7 repelling beads joined by 10 springs

Classical beads a to g move in three dimensions. Each of the springs ab, af, bc, bg, cd, cf, de, dg, ef, eg has the energy r²/2, and each of the 21 pairs of beads adds 1/r, r being their distance. Springs can cross. Enclose the lowest energy E₀.

Bounds are rounded outwards (lower ones down, upper ones up), the best c down, and energies in other dimensions up. Gaps come from the printed bounds.

For any w > 0, 1/r ≥ m(w) − wr²/2 with m = (3/2)w^(1/3), and equality at w = 1/r³. Giving each pair a weight w leaves Σ m(w) plus a quadratic form in the positions, with the matrix Ω = L − L(w), where L is the springs' graph Laplacian and L(w) that of the weights. So Ω ⪰ 0 proves E₀ ≥ Σ m(w).

Equal weights. The degrees are 2, 3, 3, 3, 3, 3, 3, and det(λ − L) = λ(λ² − 5λ + 5)(λ² − 7λ + 11)(λ² − 8λ + 14). Its lowest nonzero root, 1.382, must cover the eigenvalue 7w of L(w), so w = 0.1974 (rounded down) and E₀ ≥ 18.34.

Paths. There are 10, 10, 1 pairs at graph distances D = 1, 2, 3. Try w = c/D³. By Cauchy–Schwarz a pair's r² is at most D times the sum of r² along a shortest path, so it loads each spring there by c/D², shared equally among such paths. The loads, divided by c, are
bg ef: 1 + 3/4 + (1/4)/9 = 1.7778
ab af cd: 1 + 2/4 + (1/2)/9 = 1.5556
bc cf: 1 + 2/4 + (1/4)/9 = 1.5278
eg: 1 + 2/4 = 1.5
de dg: 1 + 1/4 + (1/4)/9 = 1.2778
Loads up to 1 keep Ω ⪰ 0, so c ≈ 0.5625. The unrounded c gives m ≈ 1.2382, 0.6191, 0.4127 and E₀ ≥ 18.98. Testing Ω directly allows c = 0.6982, for 20.40.

Free weights. E is convex in the Gram matrix of the beads, so its minimum in 6 dimensions is easy to find, and its unrounded distances give the best w, here rounded down.
pairs | D | r | w | m
ab af | 1 | 1.214 | 0.558 | 1.2349
bc cf | 1 | 1.199 | 0.58 | 1.2509
bg ef | 1 | 1.304 | 0.451 | 1.1503
cd | 1 | 1.218 | 0.553 | 1.2312
de dg | 1 | 1.082 | 0.789 | 1.3861
eg | 1 | 1.151 | 0.656 | 1.3033
ac | 2 | 1.716 | 0.197 | 0.8728
ae ag | 2 | 2.215 | 0.0919 | 0.6769
bd df | 2 | 1.821 | 0.165 | 0.8227
be fg | 2 | 1.860 | 0.155 | 0.8058
bf | 2 | 1.530 | 0.279 | 0.9802
ce cg | 2 | 1.560 | 0.263 | 0.9610
ad | 3 | 2.595 | 0.0571 | 0.5776
Ω has the diagonal 0.446, 0.812, 0.564, 0.482, 0.594, 0.812, 0.594, and exact elimination finds only the positive pivots 0.446, 0.374, 0.342, 0.007, 0.01, 0.002. So E₀ ≥ 21.542. Weights of 14 digits (<0.01 s) give 21.553754, and with the best of 150 descents in 3D,
21.553754 ≤ E₀ ≤ 21.553755.

Relative to the upper bound, the gap is 15% with equal weights, 12% with paths, 5.4% with the best c and under 0.0001% with free weights. The relaxed optimum spans 3 dimensions (numerically), with Σx² = 4.75, 1.83, 1.22 along its principal axes. The best energies found in 1D (26.0212) and in 2D (22.1317) obey the same bound.